Ground-state phase diagram of the 3-state Potts model on the triangular lattice

The infinite triangular lattice consists of the integer points (x, y), with metric R² = x² + xy + y². Each site has one of 3 colours s, and H = Σ J δ(sᵢ, sⱼ), counting each pair once, with couplings labelled by symmetry class.

class | R² | example | pairs per site
1 | 1 | (0,0) to (1,0) | 3
3 | 4 | (0,0) to (2,0) | 3

Bound the ground-state energy per site, E₀, for all real J₁ and J₃.

With spatial averages P = ⟨δ(sᵢ, sⱼ)⟩, the energy per site is E = 3J₁P₁ + 3J₃P₃. An inequality that holds in every state of a small cluster can be averaged over all the cluster's symmetry images. That makes it a linear constraint on these moments in any configuration, periodic or not. Below, a, b, c, … are the values on a cluster's sites, in order, and brackets give the classes of their pairs.

On the straight row a (0,0), b (1,0), c (2,0) [ab, bc in class 1; ac in 3], weights 1, −1, 1 give ⟨Σ N²⟩ = 3 − 4P₁ + 2P₃ ≥ 1, or L₁ = 1 − 2P₁ + P₃ ≥ 0. Here N is the total weight of the sites of one colour, and 3 integers with a given sum have the least Σ N² when as equal as possible.
On the 5-site cluster a (0,0), b (1,0), c (2,0), d (0,1), e (1,1), with [ab] for δ(a, b), add these lines, whose means follow the arrows:
  2([ad] + [bd] + [be] + [ce] + [de]) + [ab] + [bc] → 12P₁
  −2[ac] → −2P₃
Over 3⁵ states the least sum is 0, so L₂ = 6P₁ − P₃ ≥ 0.
On a (0,0), b (1,0), c (2,0), d (0,1), e (1,1), f (2,1), g (0,2), k (1,2), l (2,2), add:
  4([bd] + [fk]) − 3([bc] + [cf] + [dg] + [gk]) − 4([be] + [de] + [ef] + [ek]) − 7([ab] + [ad] + [fl] + [kl]) → −48P₁
  12([ac] + [ag] + [cl] + [gl]) + 10[cg] + 4([bk] + [df]) → 66P₃
  4([bf] + [dk]) + 2([ae] + [el]) − 3([bg] + [cd] + [ck] + [fg]) → 0, in a further class 2, with R² = 3
Over 3⁹ states the least sum is −20, so L₃ = 10 − 24P₁ + 33P₃ ≥ 0.
On a cluster of 9 sites, optimized weights (not listed), checked on all 3⁹ states, give L₄ = 29 − 66P₁ + 61P₃ ≥ 0.
On a cluster of 9 sites, optimized weights (not listed), checked on all 3⁹ states, give L₅ = 55 − 126P₁ + 122P₃ ≥ 0.

These, with the obvious P₃ ≥ 0 and 1 − P₃ ≥ 0, enclose a polygon with 7 vertices. As E is linear, its least value at a vertex bounds E₀ from below.

vertex | k with Lₖ = 0 | P₁ | P₃ | E
I | 1 | 1 | 1 | 3J₁ + 3J₃
II | 2 | 0 | 0 | 0
III | 2 | 1/6 | 1 | (J₁ + 6J₃)/2
IV | 3 | 5/12 | 0 | 5J₁/4
V | 1, 4 | 4/7 | 1/7 | (12J₁ + 3J₃)/7
VI | 4, 5 | 1/2 | 4/61 | (183J₁ + 24J₃)/122
VII | 3, 5 | 119/246 | 2/41 | (119J₁ + 12J₃)/82

Periodic structures realize these:
I: colour 1 everywhere.
II: colour 1 where x − y ≡ 0 mod 3; colour 2 for 1; otherwise colour 3 (3-site √3×√3 cell).
III: colour 1 at (0,0); colour 2 at (0,1); otherwise colour 3, with periods (2,0), (0,2) (4-site 2×2 cell).
IV: colour 1 at (0,0), (2,1), (1,2), (1,3); colour 2 at (3,0), (0,1), (3,1), (0,2); otherwise colour 3, with periods (2,2), (−2,4) (12-site 2√3×2√3 cell).
V: colour 1 where 4x − y ≡ 0, 1, 2, 5, 6, 17, 18 mod 21; colour 2 for 10, 11, 14, 15, 16, 19, 20; otherwise colour 3 (21-site √21×√21 cell).

No structure was found for VI or VII, so the bounds do not meet everywhere. At J₁ = −1, J₃ = 1, for example, VII and V give −107/82 ≤ E₀ ≤ −9/7, a gap of 0.51% of the range of the realized vertices' energies, −9/7 to 5/2. A realized vertex is a ground state wherever no adjacent vertex (in brackets) is lower:
I: J₁ ≤ 0 (III), J₁ + 2J₃ ≤ 0 (V).
II: J₁ + 6J₃ ≥ 0 (III), J₁ ≥ 0 (IV).
III: J₁ ≥ 0 (I), J₁ + 6J₃ ≤ 0 (II).
IV: J₁ ≤ 0 (II), 11J₁ + 8J₃ ≥ 0 (VII).
V: J₁ + 2J₃ ≥ 0 (I), 61J₁ + 66J₃ ≤ 0 (VI).

The last table starts from the box in which each moment has its own range, and admits the Lₖ by cluster size. It counts the region's vertices and those that a structure realizes. The searches whose results were kept took 0.7 s.

inequalities | vertices | realized | relative area
none | 4 | 2 | 1.51
up to 3 sites | 4 | 2 | 1.13
up to 5 sites | 4 | 3 | 1.01
up to 9 sites | 7 | 5 | 1.00